A sum of squares for a compass model in a field on an infinite comb

Each site has a spin ½ with Pauli matrices X, Y, Z, and a string is a product of these. H is the sum of h over all shifts of the site numbers by multiples of 2. Enclose the ground-state energy per cell, e₀, for
  (a) h = −4Z₁Z₂ − 4X₁X₃ − Y₁ − Y₂
  (b) h = X₁X₂ + 4Z₁Z₃ − Z₁ − Z₂
  (c) h = −Z₁Z₂ − X₁X₃ − X₁ − 2X₂ − Z₁ − 2Z₂

Bounds are rounded outwards (lower ones down, upper ones up). Unless stated otherwise, percentages come from the rounded numbers as printed.

(a) Giving each term its own lowest eigenvalue, e₀ ≥ −10. The aim is to write the energy as a constant plus squares A†A, whose means cannot be negative. H is unchanged by shifts. Average the ground state over them, and write ≃ between operators that then have equal means. In A†A, two strings with real coefficients leave a cross term only if they commute, and a relative factor i reverses that. Take
  A₁ = 4X₁X₃ − iX₁Z₃ + 2iX₁Y₃Z₄ − 3X₁X₅
    A₁†A₁ = 30 − 8Y₃ − 16Z₃Z₄ − 24X₃X₅ ≃ 30 − 8Y₁ − 16Z₁Z₂ − 24X₁X₃
  A₂ = 3 − 4X₁X₃ + iZ₁X₃ + iZ₃X₄ − 2iY₁Z₂X₃
    A₂†A₂ = 31 − 24X₁X₃ − 8Y₁ − 8X₁Y₃X₄ − 16Z₁Z₂
  A₃ = 2Z₃ − 2Z₄ − iX₄ − iX₁Y₃
    A₃†A₃ = 10 − 8Z₃Z₄ − 4X₁X₃ − 4Y₄ + 2X₁Y₃X₄ ≃ 10 − 8Z₁Z₂ − 4X₁X₃ − 4Y₂ + 2X₁Y₃X₄
Let W = A₁†A₁ + A₂†A₂ + 4A₃†A₃, and compare it with the energy term by term:
operator | coefficient in W | in 16h
Z₁Z₂ | −16 − 16 + 4·(−8) = −64 | −64
X₁X₃ | −24 − 24 + 4·(−4) = −64 | −64
Y₁ | −8 − 8 = −16 | −16
Y₂ | 4·(−4) = −16 | −16
X₁Y₃X₄ | −8 + 4·2 = 0 | 0
1 | 30 + 31 + 4·10 = 101 | 0
So 16h ≃ W − 101. As ⟨W⟩ ≥ 0, e₀ ≥ −101/16 = −6.3125.

For an upper bound, take the state (unnormalized, with Z = 1 on ↑), repeated every two sites:
  (1 + 7i)|↑↑⟩ + (−4 + i)|↑↓⟩ + 4i|↓↑⟩ − 7|↓↓⟩ on sites 1 and 2, with ⟨X₁⟩ = 28/33, ⟨Y₁⟩ = 1/6, ⟨Y₂⟩ = 19/22, ⟨Z₁Z₂⟩ = 1/2
A term's mean is the product of its parts' means in the blocks. This gives ⟨h⟩ = −4·(1/2) − 4·(28/33)·(28/33) − 1/6 − 19/22 = −6436/1089 ≤ −5.9100.

Hence −6.3125 ≤ e₀ ≤ −5.9100, a gap of 6.8% of the trial energy's depth below the spectrum's mean (at 0). A ring of 12 sites gives −5.984 (uncertified). Of the unrounded lower bound's slack in that ring, in shares rounded to add up, the squares in turn hold 54%, 17%, 29%.

(b) Term by term, e₀ ≥ −7. Average as before. Take
  A₁ = 5X₃X₄ + 5iX₃Y₄ − iY₁X₂Z₃
    A₁†A₁ = 51 − 50Z₄ − 10Y₁X₂Y₃X₄ ≃ 51 − 50Z₂ − 10Y₁X₂Y₃X₄
  A₂ = 6 + 6Z₁Z₃ + X₃X₄ − Z₃ + iY₁X₂Z₃
    A₂†A₂ = 75 + 72Z₁Z₃ + 12X₃X₄ − 12Z₃ − 12Z₁ + 12X₁X₂ + 2Y₁X₂Y₃X₄ ≃ 75 + 72Z₁Z₃ + 24X₁X₂ − 24Z₁ + 2Y₁X₂Y₃X₄
Let W = A₁†A₁ + 5A₂†A₂:
operator | in W | in 120h
X₁X₂ | 5·24 = 120 | 120
Z₁Z₃ | 5·72 = 360 | 480
Z₁ | 5·(−24) = −120 | −120
Z₂ | −50 | −120
Y₁X₂Y₃X₄ | −10 + 5·2 = 0 | 0
1 | 51 + 5·75 = 426 | 0
So 120h ≃ W − 426 + 120Z₁Z₃ − 70Z₂. As ⟨W⟩ ≥ 0 and no string's mean exceeds 1 in size, e₀ ≥ (−426 − 120 − 70)/120 = −77/15 ≥ −5.1334.

For an upper bound, take the uniform mixture with Z₂ = 1, Z₁Z₃ = −1, repeated every two sites. Only products of the fixed strings have nonzero means, so ⟨X₁X₂⟩ = ⟨Z₁⟩ = 0. This gives ⟨h⟩ = 4·(−1) − 1 = −5.

Hence −5.1334 ≤ e₀ ≤ −5, a gap of 2.7% of the trial energy's depth below the spectrum's mean (at 0). A ring of 12 sites gives −5.056. The squares hold 14%, 64%, and the leftover terms 22%.

(c) Term by term, e₀ ≥ −8. Average as before. Take
  A₁ = 6 − 2Z₁Z₂ − 2X₁X₃ − 3X₁ − 2Z₁
    A₁² = 57 − 24Z₁Z₂ − 24X₁X₃ − 36X₁ − 24Z₁ + 8Z₂ + 12X₃ ≃ 57 − 24Z₁Z₂ − 24X₁X₃ − 24X₁ − 24Z₁ + 8Z₂
  A₂ = 10 − 6X₂ − 7Z₂
    A₂² = 185 − 120X₂ − 140Z₂
Let W = 5A₁² + 2A₂²:
operator | in W | in 120h
Z₁Z₂ | 5·(−24) = −120 | −120
X₁X₃ | 5·(−24) = −120 | −120
X₁ | 5·(−24) = −120 | −120
X₂ | 2·(−120) = −240 | −240
Z₁ | 5·(−24) = −120 | −120
Z₂ | 5·8 + 2·(−140) = −240 | −240
1 | 5·57 + 2·185 = 655 | 0
So 120h ≃ W − 655. Thus e₀ ≥ −131/24 ≥ −5.4584.

For an upper bound, take these blocks side by side, repeated every two sites:
  2|↑⟩ + |↓⟩ on site 1, with ⟨X₁⟩ = 4/5, ⟨Z₁⟩ = 3/5
  3|↑⟩ + |↓⟩ on site 2, with ⟨X₂⟩ = 3/5, ⟨Z₂⟩ = 4/5
This gives ⟨h⟩ = −(3/5)·(4/5) − (4/5)·(4/5) − 4/5 − 2·(3/5) − 3/5 − 2·(4/5) = −5.32.

Hence −5.4584 ≤ e₀ ≤ −5.32, a gap of 2.6% of the trial energy's depth below the spectrum's mean (at 0). A ring of 12 sites gives −5.358. The squares hold 75%, 25%.